Frustrating spins 1/2 and 1 on a 7-site fragment of the face-centred cubic lattice

Sites 1, 3, 7 have spin s = 1; sites 2, 4, 5, 6 have spin s = 1/2. H = Σ J Sᵢ·Sⱼ over 10 bonds:
J = 2 on 2–4, 5–6
J = 1 on 1–2, 3–5, 4–7, 6–7
J = x on 1–3, 1–4, 3–6, 4–6
As x rises from 0, bound the first point x* at which the ground state's total spin changes.

Bounds are rounded outwards (lower ones down, upper ones up), and the intercepts and slopes of the states' lines are rounded up. Percentages come from the printed bounds.

Write H = A + xB. For x ≤ 0, Lieb–Mattis applies to the sublattices {1,3,4,6} and {2,5,7}, of spins 2×1 + 2×1/2 = 3 and 2×1/2 + 1 = 2, so S = 1. Let E be the lowest energy with S = 1, and F that of the other 5 sectors. Certified diagonalization (<0.1 s) gives, at x = 0:
S | multiplets | energy ≥ | slope ⟨B⟩ ≤
0 | 13 | −4.724 | −0.362
1 | 30 | −4.817 | 1.760
2 | 29 | −4.291 | 1.706
3 | 17 | −3.384 | 1.386
4 | 6 | −0.314 | 1.897
The one sector left out has energy ≥ 2.999.

Split B into solvable pieces, with S(…) summing spins:
  S(1,6)·S(3,4) ≥ −(3/2)×(3/2 + 1) = −3.75
So B ≥ −3.75. By Weyl, F ≥ −4.724 − 3.75x while E's state at x = 0 gives E ≤ −4.816 + 1.76x, so x* ≥ 0.092/5.51 ≥ 0.0166.

E and F are concave, so they lie above their chords and below their states' lines ⟨A⟩ + x⟨B⟩. The spin holds while one of E's lines is under F's chords, and has changed once one of F's lines is under E's chords. A coarse scan first finds the spin changed at x = 0.5, so start there.
x = 0.5: E ≥ −4.757 with line −4.021 − 1.47x, and F ≥ −4.979 (S = 0) with line −4.644 − 0.667x.
  −4.816 + 1.76x minus F's chord is −0.092 at 0 and 1.043 at 0.5, so x* ≥ 0.5×0.092/1.135 ≥ 0.040.
  S = 0's line from x = 0, −4.723 − 0.362x, minus E's chord is 0.094 at 0 and −0.147 at 0.5, so x* ≤ 0.5×0.094/0.241 ≤ 0.20.
x = 0.1: E ≥ −4.649 with line −4.806 + 1.575x, and F ≥ −4.763 (S = 0) with line −4.72 − 0.419x.
  −4.816 + 1.76x minus F's chord is −0.092 at 0 and 0.123 at 0.1, so x* ≥ 0.1×0.092/0.215 ≥ 0.0427.
  S = 0's line from x = 0, −4.723 − 0.362x, minus E's chord is 0.094 at 0 and −0.1102 at 0.1, so x* ≤ 0.1×0.094/0.2042 ≤ 0.0461.
x = 0.045: E ≥ −4.739 with line −4.8152 + 1.6972x, and F ≥ −4.7408 (S = 0) with line −4.7232 − 0.3881x.
  −4.8152 + 1.6972x minus F's chord is −0.0912 at 0 and 0.001974 at 0.045, so x* ≥ 0.045×0.0912/0.093174 ≥ 0.04404.
  −4.7232 − 0.3881x minus E's chord is 0.0938 at 0 and −0.0016645 at 0.045, so x* ≤ 0.045×0.0938/0.0954645 ≤ 0.04422.
x = 0.0441: E ≥ −4.7405 with line −4.8153 + 1.6987x, and F ≥ −4.7404 (S = 0) with line −4.7232 − 0.3876x.
  −4.8153 + 1.6987x minus F's chord is −0.0913 at 0 and 0.00001267 at 0.0441, so x* ≥ 0.0441×0.0913/0.09131267 ≥ 0.04409.
  −4.7232 − 0.3881x minus E's chord is 0.00018479 at 0.0441 and −0.0016645 at 0.045, so x* ≤ 0.0441 + 0.0009×0.00018479/0.00184929 ≤ 0.04419.

So 0.04409 ≤ x* ≤ 0.04419. The width is 0.23% of the lower end, and Weyl's bound reached 38% of that end. To first order in x, S = 0 would cross at (−4.724 + 4.817)/(1.76 + 0.362) ≈ 0.0438. Classical spins start to cant near 0.0731. Further diagonalization finds a ground state with S = 0 at x = 0.0443 and 0.5; S = 1 at x = 1, 1.5, 2, 3, 5 and 10.